Spin conditions in density-matrix bounds: NO₂S, (7e, 7o)

The model geometry is planar C2v, with these bond lengths in Å: N–S 1.76; each N–O 1.20. Angle: O1–N–O2 128°. H is the Coulomb Hamiltonian of 7 electrons in the 7 natural orbitals of a ²B₂ CASSCF/cc-pVDZ solution, with 16 inner orbitals (9 a₁, 3 b₁, 4 b₂) kept full. This finite model is defined by its integrals in double precision, and its lower bounds say nothing about the continuum.

Orbitals (C2v labels; main atomic weights):
1 (a₁): σ(N–O); O 2p 53%, N 2p 21%
2 (b₂): σ(N–O); O 2p 61%, N 2p 37%
3 (a₂): nonbonding π; O 2p 99%
4 (b₂): S 3p
5 (b₁): π*(N–O); O 2p 53%, N 2p 40%
6 (a₁): σ*(N–O); O 2p 39%, N 2s 32%
7 (b₂): σ*(N–O); N 2p 43%, O 2p 33%, non-valence 10%

The determinant Φ with occupations |2221000⟩ and unpaired spins up lies at −601.5328 hartree. E is H's lowest doublet eigenvalue, in millihartree (mEh) from there, and −E will be called the correlation energy. How much does each way of imposing the spin tighten the lower bound, and can the bounds order the doublet and the quartet of this H?

Energy bounds are rounded outwards (lower ones down, upper ones up). The gaps and percentages that follow come from the printed numbers.

⟨H⟩ is linear in the one- and two-electron density matrices (the moments), so its minimum under conditions that every state obeys is a lower bound, here certified in interval arithmetic. The minimizing moments are called the optimum. With annihilators a, occupations n = a†a and their total N, ⟨B†B⟩ ≥ 0 for any linear combination B of monomials aa (D), a†a† (Q) or a†a (G). For aaa (T1) or a†aa (T2), the three-electron terms cancel in ⟨B†B + BB†⟩ ≥ 0. T2′ is ⟨B†B + CC†⟩ ≥ 0, where C is of type a†aa and B adds single annihilators to it.

Full CI (202 ²B₂ functions) gives a state Ψ with the leading weights |2221000⟩ 0.935, |2201200⟩ 0.039, |2111110⟩ 0.0089, |1121011⟩ 0.0055, |0221020⟩ 0.0028, |1211101⟩ 0.0026 and occupations 1.984, 1.976, 1.908, 1.000, 0.092, 0.025, 0.015. Ψ proves E ≤ −105.341 and is numerically exact, so a lower bound's gap to that is its own slack. The lowest quartet (⁴A₁, led by |2211100⟩ 0.981, |1111111⟩ 0.0063) is at most 107.809 and the lowest sextet (⁶B₂, led by |2111110⟩ 0.897, |1211101⟩ 0.092) is at most 1025.1.

With only ⟨X(N − 7)⟩ = 0, for X = 1 or a†a, every spin is admitted. ⟨X(S_z − 1/2)⟩ = 0 admits every S ≥ 1/2. ⟨S²⟩ = 3/4 can also be put on spin-averaged moments. One can also fix ⟨S²⟩ together with any S_z of the doublet. In the top component, S_z = 1/2, which is Ψ's and has 4 ↑ and 3 ↓ electrons, ⟨S₋S₊⟩ = 3/4 − 1/2×3/2 = 0, so ⟨XS₊⟩ = 0 as well.

Lower bounds on E, with gaps over the correlation energy:
imposed | moments | DQG | DQG+T1 | DQG+T1+T2′ | seconds | ⟨S²⟩ at DQG
no spin | 203 | −112.11 (6.4%) | −107.85 (2.4%) | −105.751 (0.39%) | 0.06/0.1/0.6 | 0.79
S², averaged | 203 | −112.09 (6.4%) | −107.85 (2.4%) | −105.750 (0.39%) | 0.05/0.1/0.6 | 0.75
S_z = 1/2 alone | 493 | −111.67 (6.0%) | −107.73 (2.3%) | −105.730 (0.37%) | 0.3/0.4/3.0 | 0.75
S², S_z = 1/2, S₊ | 493 | −111.66 (6.0%) | −107.73 (2.3%) | −105.730 (0.37%) | 0.2/0.4/2.9 | 0.75

The top component closes 6.4% of the averaged DQG gap.

Even in the top component, the DQG optimum violates T1, for example on orbitals 1 [σ(N–O)], 3 [nonbonding π] and 5 [π*(N–O)]. Take B₁ = a₅↓a₁↓a₁↑ and B₂ = a₅↓a₃↓a₃↑ (braces are anticommutators).
rounded mean of | Ψ | DQG
{B₁†, B₁} = n₁↑n₁↓n₅↓ + (1−n₁↑)(1−n₁↓)(1−n₅↓) = 1 − n₁↑ − n₁↓ − n₅↓ + n₁↑n₁↓ + n₁↑n₅↓ + n₁↓n₅↓ | 0.0470 | 0.0464
{B₂†, B₂} = n₃↑n₃↓n₅↓ + (1−n₃↑)(1−n₃↓)(1−n₅↓) | 0.0002 | −0.0003
{B₁†, B₂} = [n₅↓ + (1−n₅↓)]a†₁↑a†₁↓a₃↓a₃↑ = a†₁↑a†₁↓a₃↓a₃↑ | 0.0022 | 0.0089
The last column's −0.0003 for B₂ is already impossible, and the cross term makes it worse. For B = B₁ − 4B₂, ⟨B†B + BB†⟩ = 0.0464 − 16×0.0003 − 8×0.0089 = −0.0296, against 0.0326 in Ψ. Alone, this 2×2 block gives E ≥ −111.53, closing 2.1% of the gap.

There too, the DQG optimum violates T2, for example on orbitals 1 [σ(N–O)], 3 [nonbonding π], 5 [π*(N–O)] and 7 [σ*(N–O)]. Take B₁ = a†₃↑a₃↓a₁↓ and B₂ = a†₇↑a₅↓a₃↓.
rounded mean of | Ψ | DQG
{B₁†, B₁} = n₁↓(1−n₃↑)n₃↓ + (1−n₁↓)n₃↑(1−n₃↓) = n₃↑ − n₁↓n₃↑ + n₁↓n₃↓ − n₃↑n₃↓ | 0.0054 | 0.0053
{B₂†, B₂} = n₃↓n₅↓(1−n₇↑) + (1−n₃↓)(1−n₅↓)n₇↑ | 0.0003 | 0.0001
{B₁†, B₂} = −[n₃↓ + (1−n₃↓)]a†₁↓a†₇↑a₅↓a₃↑ = −a†₁↓a†₇↑a₅↓a₃↑ | 0.0003 | 0.0034
In the last column the cross term's size exceeds the Cauchy–Schwarz limit √(0.0053×0.0001) = 0.0007. For B = B₁ − 2B₂, ⟨B†B + BB†⟩ = 0.0053 + 4×0.0001 − 4×0.0034 = −0.0079, against 0.0054 in Ψ. Alone, this 2×2 block gives E ≥ −111.63, closing 0.5% of the gap.

With averaged moments, the DQG optimum violates T1, for example on orbitals 3 [nonbonding π], 4 [S 3p] and 5 [π*(N–O)]. For B = a₅↓a₄↑a₃↑, {B†, B} = n₃↑n₄↑n₅↓ + (1−n₃↑)(1−n₄↑)(1−n₅↓) = 1 − n₃↑ − n₄↑ − n₅↓ + n₃↑n₄↑ + n₃↑n₅↓ + n₄↑n₅↓ has the mean 0.006 in the averaged Ψ, but −0.006 in that optimum.

The quartet is bounded with averaged moments and ⟨S²⟩ = 15/4. With the top component's bounds and the two trial energies, that encloses its height above the doublet.
conditions | quartet ≥ | at least | at most
DQG | 94.62 | 94.62 − (−105.341) = 199.961 | 107.809 − (−111.66) = 219.469
DQG+T1 | 106.656 | 106.656 − (−105.341) = 211.997 | 107.809 − (−107.73) = 215.539
DQG+T1+T2′ | 107.419 | 107.419 − (−105.341) = 212.760 | 107.809 − (−105.730) = 213.539
DQG proves that the doublet is the lower of the two in these orbitals, and the last rung pins the splitting to a width of 0.779, or 0.37% of the trial energies' difference.